The vorticity at which a superconducting disc nucleates in a non-uniform field

The linearized Ginzburg–Landau operator H = (−i∇ − A)² acts on the continuum disc r < 1, with ∂ψ/∂r = 0 at r = 1. The field is B = 6 − 8r², so A_φ = 3r − 2r³. Which angular factor e^(imφ) has the lowest level E, and what is E?

Bounds are rounded outwards (lower ones down, upper ones up). Gaps come from the printed numbers.

The enclosed flux is Φ = 3r² − 2r⁴ quanta, and sector m has the potential (m − Φ)²/r². Since 0 ≤ Φ ≤ 1.125, any m < 0 or m > 2 has a higher potential everywhere than the nearer of those two, and can't be lowest. Put x = r² and write the radial function as r^|m| f(x). For f > 0 obeying the boundary conditions, a sector's lowest level lies within the range of Hf/f (Barta). When its numerator and denominator are expanded in x^j(1 − x)^(n − j), with n the larger degree, Hf/f is a weighted mean of the ratios of their coefficients. Numerical solutions suggest separating the sectors at 1.46.

m = 1: Hf = −4x f″ − 8f′ − (6 − 13x + 12x² − 4x³)f, with f′(1) = −½f(1).
  f = 85 − 79x + 70x² − 50x³ + 24x⁴ − 7x⁵ + x⁶, f′ = −79 + 140x − 150x² + 96x³ − 35x⁴ + 6x⁵,
  Hf/f = (122 − 101x − 67x² + 578x³ − 1110x⁴ + 1066x⁵ − 585x⁶ + 193x⁷ − 40x⁸ + 4x⁹)/(85 − 79x + 70x² − 50x³ + 24x⁴ − 7x⁵ + x⁶).
The ratios are 122/85 ≈ 1.435, 997/686 ≈ 1.453, 3517/2498 ≈ 1.408, 7529/5368 ≈ 1.403, 10667/7480 ≈ 1.426, 10143/6993 ≈ 1.450, 6386/4379 ≈ 1.458, 2561/1769 ≈ 1.448, 594/418 ≈ 1.421, 60/44 ≈ 1.364, all below 1.46.

m = 0: Hf = −4x f″ − 4f′ + (9x − 12x² + 4x³)f, with f′(1) = 0.
  f = 73 − 27x + 42x² − 28x³ + 8x⁴ − x⁵, f′ = −27 + 84x − 84x² + 32x³ − 5x⁴,
  Hf/f = (108 − 15x − 111x² + 482x³ − 764x⁴ + 576x⁵ − 217x⁶ + 44x⁷ − 4x⁸)/(73 − 27x + 42x² − 28x³ + 8x⁴ − x⁵).
The ratios are 108/73 ≈ 1.479, 849/557 ≈ 1.524, 2808/1897 ≈ 1.480, 5549/3745 ≈ 1.482, 7016/4663 ≈ 1.505, 5643/3734 ≈ 1.511, 2791/1872 ≈ 1.491, 785/536 ≈ 1.465, 99/67 ≈ 1.478, all above 1.46.

m = 2: Hf = −4x f″ − 12f′ − (12 − 17x + 12x² − 4x³)f, with f′(1) = −f(1).
  f = 3 − 4x + 3x² − x³, f′ = −4 + 6x − 3x²,
  Hf/f = (12 + 3x − 80x² + 123x³ − 69x⁴ + 24x⁵ − 4x⁶)/(3 − 4x + 3x² − x³).
The ratios are 12/3 ≈ 4.00, 75/14 ≈ 5.36, 115/28 ≈ 4.11, 73/31 ≈ 2.35, 30/20 ≈ 1.50, 22/7 ≈ 3.14, 9/1 ≈ 9.00, all above 1.46.

So the ground state has m = 1. Polynomials fitted to flatten Hf/f about the numerical energies, checked exactly, for it and for m = 0, which lies about 0.0653 higher:
degree | E ≥ | E ≤ | m = 0 level ≥ | ≤ | E's gap/splitting | seconds
3 | 1.01 | 1.78 | 1.32 | 1.64 | 12 | 0.01
4 | 1.35 | 1.49 | 1.473 | 1.505 | 2.1 | 0.01
6 | 1.4237 | 1.4267 | 1.4897 | 1.4913 | 0.046 | 0.02
8 | 1.425221 | 1.425261 | 1.490542 | 1.490558 | 6.1e-4 | 0.03
11 | 1.425240927 | 1.425240967 | 1.490549975 | 1.490549991 | 6.1e-7 | 0.04

The candidate sectors' lowest levels are about 1.4905 (m = 0), 1.4252 (m = 1) and 4.274 (m = 2).

The lowest sector as B is scaled:
factor | m | lower | upper
0.3 | 0 | 0.1349 | 0.1350
0.55 | 0 | 0.4529 | 0.4530
0.85 | 0 | 1.0788 | 1.0789
1 | 1 | 1.4252 | 1.4253
1.1 | 1 | 1.4023 | 1.4024
So E is lower at factor 1.1 than at 1, although the field is stronger.